5 to 27 fermions held together by a logarithmic potential in two dimensions

N identical fermions move in the two-dimensional continuum at zero total momentum, with H = Σpᵢ²/2m + Σv(rᵢⱼ) over all pairs and v(r) = ln r. Units are ħ = m = 1. They have two spin states. Bound the bottom E of the spectrum when these hold 3 + 2, 3 + 3, 6 + 1 or 21 + 6 particles.

Bounds are rounded outwards (lower ones down, upper ones up), with each boson energy in the summary rounded up. Gaps come from the printed numbers.

Pairs. At zero total momentum H is the sum over pairs of ap² + v with a = 2/N (Hall–Post), so an even pair is above that operator's lowest even level, and an odd pair above its lowest odd one. Even pairs outnumber odd ones by at most Σ(column − row) over the Young diagram whose columns are the spin populations.
Stars. H is also half the sum, over each choice of a central particle, of the others moving independently around it in ap² + v with a = 1/(N − 1) (Lévy-Leblond). They must fill its levels by Pauli's rule. Let Fₙ be the sum of the lowest n states; labels such as 1p count the levels within a partial wave. A spin state with n particles then contributes [(N − n)Fₙ + nFₙ₋₁]/2.
Upper bounds come from determinants of oscillator orbitals, the lowest being exp(−r²/2s), filled in the order x, y, xx, xy, …. With Q quanta, their internal kinetic energy is (Q + (N − 1))/2s, and their potential energy is a sum of Talmi integrals Iₖ, the means of v in the densities r²ᵏ exp(−r²/2s). As v is concave in r², any tangent α + λr² lies above it, and that solvable problem bounds E from the same side (envelope theory).

N = 3 + 2. At a = 2/5 the even and odd levels are at least 0.0683 and 0.9280. The diagram gives −2, so at least 6 of the 10 pairs are odd, and E ≥ 4 × 0.0683 + 6 × 0.9280 ≥ 5.841. At a = 1/4 the lowest states are at or above −0.1667 (1s) and 0.6930 (1p ×2), so E ≥ F₃ + 3 F₂ + F₁ = 1 × 1.2193 + 3 × 0.5263 + 1 × (−0.1667) ≥ 2.631. The determinant has Q = 3 and ⟨H⟩ = 3.5/s + (7/2)I₀ + (11/2)I₁ + I₂. At s = 0.7, I₀, I₁, … ≈ −0.12037, 0.37963, 0.62963, so ⟨H⟩ ≈ 5.0000 + 2.2963 and E ≤ 7.297. The tangent at r = 1.56 has α ≈ −0.055314 and λ ≈ 0.20546, so E ≤ 10α + 7√(10λ) ≤ 9.481.

N = 3 + 3. At a = 1/3 the even and odd levels are at least −0.0228 and 0.8368. The diagram gives −3, so at least 9 of the 15 pairs are odd, and E ≥ 6 × (−0.0228) + 9 × 0.8368 ≥ 7.39. At a = 1/5 the lowest states are at or above −0.2783 (1s) and 0.5814 (1p ×2), so E ≥ 3 F₃ + 3 F₂ = 3 × 0.8845 + 3 × 0.3031 ≥ 3.56. The determinant has Q = 4 and ⟨H⟩ = 4.5/s + 5I₀ + 8I₁ + 2I₂. At s = 0.6, I₀, I₁, … ≈ −0.1974, 0.3026, 0.5526, so ⟨H⟩ ≈ 7.50 + 2.54 and E ≤ 10.04. The tangent at r = 1.47 has α ≈ −0.1147 and λ ≈ 0.2314, so E ≤ 15α + 9√(12λ) ≤ 13.28.

N = 6 + 1. At a = 2/7 the even and odd levels are at least −0.0999 and 0.7598. The diagram gives −14, so on average at least 17.5 of the 21 pairs are odd, and E ≥ 3.5 × (−0.0999) + 17.5 × 0.7598 ≥ 12.94. At a = 1/6 the lowest states are at or above −0.3694 (1s), 0.4903 (1p ×2), 0.7653 (2s) and 0.9484 (1d ×2), so E ≥ 0.5 F₆ + 3 F₅ + 3 F₁ = 0.5 × 3.2733 + 3 × 2.3249 + 3 × (−0.3694) ≥ 7.50. The determinant has Q = 8 and ⟨H⟩ = 7/s + 3I₀ + 17I₁ − 8I₂ + 9I₃. At s = 0.667, I₀, I₁, … ≈ −0.14452, 0.35548, 0.60548, 0.77215, so ⟨H⟩ ≈ 10.49 + 7.72 and E ≤ 18.21. The tangent at r = 1.76 has α ≈ 0.06531 and λ ≈ 0.1614, so E ≤ 21α + 14√(14λ) ≤ 22.42.

N = 21 + 6. At a = 2/27 the even and odd levels are at least −0.7749 and 0.0848. The diagram gives −219, so at least 285 of the 351 pairs are odd, and E ≥ 66 × (−0.7749) + 285 × 0.0848 ≥ −27.0. At a = 1/26 the lowest states are at or above −1.1026 (1s), −0.2429 (1p ×2), 0.0322 (2s), 0.2153 (1d ×2), 0.3804 (2p ×2), 0.5287 (1f ×2), 0.5481 (3s), 0.6468 (2d ×2), 0.7652 (3p ×2), 0.7672 (1g ×2), 0.8590 (2f ×2), 0.8863 (4s) and 0.9510 (3d ×2), so E ≥ 3 F₂₁ + 10.5 F₂₀ + 10.5 F₆ + 3 F₅ = 3 × 9.1544 + 10.5 × 8.2034 + 10.5 × (−1.1256) + 3 × (−1.3409) ≥ 97.7. The determinant has Q = 78 and ⟨H⟩ = 52/s + ⟨V⟩. At s = 0.296, ⟨H⟩ ≈ 175.68 + 70.64 and E ≤ 246.4. The tangent at r = 1.54 has α ≈ −0.06822 and λ ≈ 0.2108, so E ≤ 351α + 104√(54λ) ≤ 327.0.

Summary. The first bound puts every pair in the even level. The gap is between the best lower bound and the upper one, relative to the trial state's kinetic energy.
N | no Pauli rule | parity | stars | upper bound | gap
3 + 2 | 0.683 | 5.841 | 2.631 | 7.297 | 29% (parity)
3 + 3 | −0.35 | 7.39 | 3.56 | 10.04 | 35% (parity)
6 + 1 | −2.10 | 12.94 | 7.50 | 18.21 | 50% (parity)
21 + 6 | −272.0 | −27.0 | 97.7 | 246.4 | 85% (stars)
Subtracting the energy of a Gaussian state of as many bosons proves that antisymmetry costs at least 5.841 − 0.999 = 4.842 for N = 5, 7.39 − 0.13 = 7.26 for N = 6, 12.94 + 1.43 = 14.37 for N = 7 and 97.7 + 260.9 = 358.6 for N = 27.